Two-dimensional LiBe⁶⁺ at a bond length of 4, odd in x: a lower bound from the local energy, built term by term

An electron moves in the xz plane around two fixed nuclei on the z axis: A, of charge 4, at z = −2, and B, of charge 3, at z = 2. Its distances are a from A and b from B. E is the lowest level that is odd in x. In atomic units, without the constant Coulomb energy between A and B,
  H = −∇²/2 + V, with V = −4/a − 3/b.
A large variational calculation gives E ≈ −4.30381 (computed), and the continuum for this symmetry starts at 0. The task is to prove a lower bound without a basis set.

Use the elliptic coordinates λ = (a + b)/4 and μ = (a − b)/4, and let p = λ² − μ², so that λ ≥ 1, −1 ≤ μ ≤ 1 and V = μ/(2p) − 7λ/(2p). The lowest state is unique and has no nodes beyond those that its symmetry forces, so it is χ times a function of λ and μ, where χ = x. As ∇²χ = 0, ∇²(χf) = χΔf, where Δf = ∇²f + 2∇χ·∇f/χ. Then
  |∇λ|² = (λ² − 1)/(4p), |∇μ|² = (1 − μ²)/(4p), ∇λ·∇μ = 0, Δλ = 3λ/(4p), Δμ = −3μ/(4p).

The local energy of φ = χ exp(−S) is
  W = Hφ/φ = V + ΔS/2 − |∇S|²/2.
For any state ψ of this form, integration by parts gives ⟨ψ|H − W|ψ⟩ = ∫|∇ψ − ψ∇φ/φ|²/2 ≥ 0, so E ≥ inf W (Barta's inequality). Here S must be finite inside the region. It may have cusps, but no kink across a line, which would add a delta function to W. W is concave in the coefficients of S, so optimizing them is a convex problem with one constraint for each configuration, and only a few constraints are active. Adding a multiple of f to S changes W at the rate Δf/2 − ∇S·∇f. It can raise the best bound by at most its coefficient times the sum of these rates, weighted by the active constraints' Lagrange multipliers. Limits are for ε → 0⁺. Where W diverges, the constraint is that its leading coefficient is not negative, and the rates are those of that coefficient. The rates use the printed coefficients. Multipliers and optimized values are only computed. The multipliers add up to 1, apart from those where W diverges, and negligible ones are left out. “Proved” means that W ≥ the bound, with its denominators cleared, was verified rigorously for all configurations by Bernstein subdivision. Proved bounds are rounded down, and the gaps and their percentages come from the bounds and E as printed.

Start with S = αλ + βμ, for which
  W = −α²(λ² − 1)/(8p) − β²(1 − μ²)/(8p) + (3α − 28)λ/(8p) + (4 − 3β)μ/(8p).
With β = 1.3 and α = 9.4, E ≥ −11.1 is proved, which leaves a gap of 6.8 to the computed E.
At the optimum, the active constraints are:
  (1) λ = 1.5, μ = 1 (on the axis, 1.0 from B): W = −α²/8 + 9α/20 − 3β/10 − 19/5, multiplier 1
  (2) λ = 1, μ = ε − 1 (at A): εW → 3α/16 + 3β/16 − 2, multiplier 5.8
  (3) λ = 1 + ε, μ = 1 (at B): εW → 3α/16 − 3β/16 − 3/2, multiplier 4.2
Constraint (1) lies on μ = 1, where
  W = −α²/8 + (4 − 3β)/(8(λ² − 1)) + (3α − 28)λ/(8(λ² − 1)).

Each new term comes from a scan of simple ones, with constants sized from the variational wave function. Every candidate in turn is added, with all the coefficients roughly optimized, and one is picked by how much of the gap it closes, with a penalty for a long Δf. The other candidates shown are sampled afterwards, favouring those that gain, but leaving out any that beat it or nearly tie. Pairs of the candidates shown are tried too, though some may be skipped. A pair is kept only if it looks clearly better than those tried that include the term picked and have no tiny coefficient. The search also tries dropping a term that it added earlier, or changing any constant in it. These tries are reported only when they are adopted.

Round 1. About 30 candidates are tried for a term γf, including these:
  f = 1/(3 − μ), Δf = (2(1 − μ²)/(3 − μ)³ − 3μ/(3 − μ)²)/(4p).
  f = μ²/λ, Δf = (2/λ − 2μ²/λ³ − 9μ²/λ)/(4p).
  f = μ/λ, Δf = −(μ/λ³ + 2μ/λ)/(2p).
  f = λμ, Δf = 0.
With all the coefficients optimized again:
  f | rates at (1), (2), (3) | weighted sum | best γ | bound
  1/(3 − μ) | −0.075, 0.012, −0.047 | −0.20 | −42 | −4.38
  μ²/λ | 0.52, −0.56, −0.56 | −5.1 | −2.5 | −4.73
  μ/λ | 0.72, 0.38, −0.38 | 1.3 | no gain (meaning under about 1% of what is left to gain)
  λμ | −2.4, 0, 0 | −2.4 | no gain
Keep 1/(3 − μ), so that S = αλ + βμ + γ/(3 − μ).
With γ = −42.4, β = 8 and α = 5.5, E ≥ −4.383 is proved, which leaves a gap of 0.079.
At the optimum, the active constraints are:
  (1) λ = 1.146, μ = −0.87 (0.55 from A): multiplier 0.99
  (2) λ = 1.15, μ = 0.975 (0.35 from B): multiplier 0.01

Round 2. About 25 candidates are tried for a term δf, including these:
  f = λμ.
  f = μ²/λ.
  f = ln(0.5 + λ), Δf = (3λ/(0.5 + λ) − (λ² − 1)/(0.5 + λ)²)/(4p).
  f = μ²/(0.5 + μ²), Δf = −(10μ² − 1)/((1 + 2μ²)³(λ² − μ²)).
  f = λ², Δf = (4λ² − 1)/(2p). It makes ε²W → −δ²/2 at λ = 1/ε + 1, μ = 0, so δ = 0.
  f = μ⁴, Δf = 3(μ² − 2μ⁴)/p.
With all the coefficients optimized again:
  f | rates at (1), (2) | weighted sum | best δ | bound
  λμ | 0.027, −1.1 | 0.016 | no gain
  μ²/λ | 0.13, −1.3 | 0.12 | 0.15 | −4.363
  ln(0.5 + λ) | −0.027, −0.060 | −0.027 | −0.56 | −4.365
  μ²/(0.5 + μ²) | −0.061, −0.43 | −0.065 | −0.96 | −4.323
  μ⁴ | 0.44, −3.2 | 0.40 | 0.11 | −4.338
Keep μ²/(0.5 + μ²), so that S = αλ + βμ + γ/(3 − μ) + δμ²/(0.5 + μ²).
With δ = −1, γ = −38.4, β = 7.24 and α = 5.43, E ≥ −4.3239 is proved, which leaves a gap of 0.020.
At the optimum, the active constraints are:
  (1) λ = 1.15, μ = −0.9 (0.50 from A): multiplier 0.8294
  (2) λ = 1.15, μ = −0.5 (1.3 from A): multiplier 0.17
  (3) λ = 1.15, μ = 1 (on the axis, 0.30 from B): multiplier 0.0006

Round 3. About 25 candidates are tried for a term ηf, including these:
  f = ln(1.2 + μ), Δf = ((μ² − 1)/(1.2 + μ)² − 3μ/(1.2 + μ))/(4p).
  f = μ²/(0.2 + μ²), Δf = −5(19μ² − 1)/(2(1 + 5μ²)³(λ² − μ²)).
  f = ln(0.5 + λ).
  f = μ²/λ.
The rates are left out, because not all their weighted sums are reliable.
With all the coefficients optimized again:
  f | best η | bound
  ln(1.2 + μ) | −0.010 | −4.3213
  μ²/(0.2 + μ²) | 0.13 | −4.3231
  ln(0.5 + λ) | −0.57 | −4.3088
  μ²/λ | 0.072 | −4.3193
Keep ln(0.5 + λ), so that S = αλ + βμ + γ/(3 − μ) + δμ²/(0.5 + μ²) + η ln(0.5 + λ).
With η = −0.57, δ = −0.96, γ = −37.5, β = 7.195 and α = 5.783, E ≥ −4.3091 is proved, which leaves a gap of 0.0053.
At the optimum, the active constraints are:
  (1) λ = 1.233, μ = −0.9 (0.67 from A): multiplier 0.6691
  (2) λ = 1.22, μ = −0.5 (1.4 from A): multiplier 0.2
  (3) λ = 1, μ = −0.9 (between A and B, 0.20 from A): multiplier 0.13
  (4) λ = 1.2, μ = 1 (on the axis, 0.40 from B): multiplier 0.0009
Constraint (3) lies on λ = 1, where
  W = (3α + 2η − 28)/(8(1 − μ²)) + (4 − 3β)μ/(8(1 − μ²)) − 3δμ²/(4(1 − μ²)(0.5 + μ²)) + 3δμ⁴/(4(1 − μ²)(0.5 + μ²)²) − 3γμ/(8(1 − μ²)(3 − μ)²) + δ/(4(0.5 + μ²)) − 5δμ²/(4(0.5 + μ²)²) + δμ⁴/(0.5 + μ²)³ + γ/(4(3 − μ)³) − (β + 2δμ/(0.5 + μ²) − 2δμ³/(0.5 + μ²)² + γ/(3 − μ)²)²/8.

Round 4. Try other constants in the term 1/(3 − μ), written as 1/(1 + k − μ):
  k = 0.3: −4.7093
  k = 1: −4.3059
Keep k = 1, so that S = αλ + βμ + γ/(2 − μ) + δμ²/(0.5 + μ²) + η ln(0.5 + λ).
With η = −0.57, δ = −0.45, γ = −9.3, β = 6.1028 and α = 5.7802, E ≥ −4.306 is proved, which leaves a gap of 0.0022.
At the optimum, the active constraints are:
  (1) λ = 1.23, μ = −0.9 (0.66 from A): multiplier 0.619
  (2) λ = 1.226, μ = −0.55 (1.4 from A): multiplier 0.25
  (3) λ = 1, μ = −0.9 (between A and B, 0.20 from A): multiplier 0.13
  (4) λ = 1.2, μ = 0.91 (0.58 from B): multiplier 0.001

Round 5. About 20 candidates are tried for a term ζf, including these:
  f = λμ.
  f = ln(2 + λ² − μ²), Δf = (4(λ² − μ² − λ⁴ + μ⁴)/(2 + λ² − μ²)² − 4(1 − 2λ² − 2μ²)/(2 + λ² − μ²))/(4p).
  f = μ⁶, Δf = 3(5μ⁴ − 8μ⁶)/(2p).
  f = μ⁴.
  f = 1/λ², Δf = −3/(2λ⁴p).
  f = ln(1.2 + μ).
  f = μ⁴/λ², Δf = 3(2μ²/λ² − μ⁴/λ⁴ − 4μ⁴/λ²)/(2p).
With all the coefficients optimized again:
  f | rates at (1), (2), (3), (4) | weighted sum | best ζ | bound
  λμ | 0.46, −0.59, −1.3, −0.73 | −0.032 | no gain
  ln(2 + λ² − μ²) | −0.272, −0.389, 1.99, 0.0182 | −0.0069 | no gain
  μ⁶ | 0.22, 0.37, 0.80, −0.85 | 0.33 | 0.0021 | −4.30539
  μ⁴ | −0.041, 0.64, −0.15, −0.92 | 0.11 | 0.0065 | −4.30546
  1/λ² | 0.60, 0.34, −3.9, 0.54 | −0.050 | −0.0066 | −4.30556
  ln(1.2 + μ) | 0.046, −1.0, 0.17, −0.21 | −0.20 | −0.0027 | −4.30543
  μ⁴/λ² | 0.369, 0.456, −2.74, −0.266 | −0.014 | no gain
Keep μ⁶, so that S = αλ + βμ + γ/(2 − μ) + δμ²/(0.5 + μ²) + η ln(0.5 + λ) + ζμ⁶.
With ζ = 0.002, η = −0.57, δ = −0.421, γ = −9.35, β = 6.131 and α = 5.7798, E ≥ −4.30545 is proved, which leaves a gap of 0.0016.
At the optimum, the active constraints are:
  (1) λ = 1.23, μ = −0.64 (1.2 from A): multiplier 0.3897
  (2) λ = 1.23, μ = −0.9 (0.66 from A): multiplier 0.38
  (3) λ = 1, μ = −0.9 (between A and B, 0.20 from A): multiplier 0.13
  (4) λ = 1.23, μ = −1 (on the axis, 0.46 from A): multiplier 0.1
  (5) λ = 1, μ = 0.91 (between A and B, 0.18 from B): multiplier 0.0003
Constraint (4) lies on μ = −1, where
  W = 3ηλ/(8(0.5 + λ)(λ² − 1)) − η/(8(0.5 + λ)²) + (9β + γ − 4δ − 54ζ − 12)/(24(λ² − 1)) + (3α − 28)λ/(8(λ² − 1)) − (α + η/(0.5 + λ))²/8.

Round 6. About 15 candidates are tried for a term κf, including these:
  f = μ⁴/λ².
  f = 1/λ².
  f = μ²/(0.2 + μ²).
  f = μ²/λ.
With all the coefficients optimized again:
  f | rates at (1), (2), (3), (4), (5) | weighted sum | best κ | bound
  μ⁴/λ² | 0.61, 0.37, −2.7, −1.1, −6.3 | −0.085 | no gain
  1/λ² | 0.38, 0.60, −3.9, 0.83, −4.4 | −0.049 | −0.0066 | −4.30505
  μ²/(0.2 + μ²) | 0.200, −0.0739, −0.273, −0.203, −0.621 | −0.0061 | −0.095 | −4.30500
  μ²/λ | 0.68, 0.13, −2.2, −0.75, −4.3 | −0.048 | no gain
Keep μ²/(0.2 + μ²), so that S = αλ + βμ + γ/(2 − μ) + δμ²/(0.5 + μ²) + η ln(0.5 + λ) + ζμ⁶ + κμ²/(0.2 + μ²).
With κ = −0.1, ζ = 0.0035, η = −0.57, δ = −0.31, γ = −9.512, β = 6.1796 and α = 5.7794, E ≥ −4.30504 is proved, which leaves a gap of 0.0012.

In all, S = 5.7794λ + 6.1796μ − 9.512/(2 − μ) − 0.31μ²/(0.5 + μ²) − 0.57 ln(0.5 + λ) + 0.0035μ⁶ − 0.1μ²/(0.2 + μ²)
gives E ≥ −4.30504. The gap is 0.018% of the first one, and 0.029% of the binding energy. Optimized, all the terms give −4.30500, and leaving out one that was added earlier would give:
  without 1/(2 − μ): −4.398
  without μ²/(0.5 + μ²): −4.3079
  without ln(0.5 + λ): −4.3196
  without μ⁶: −4.3059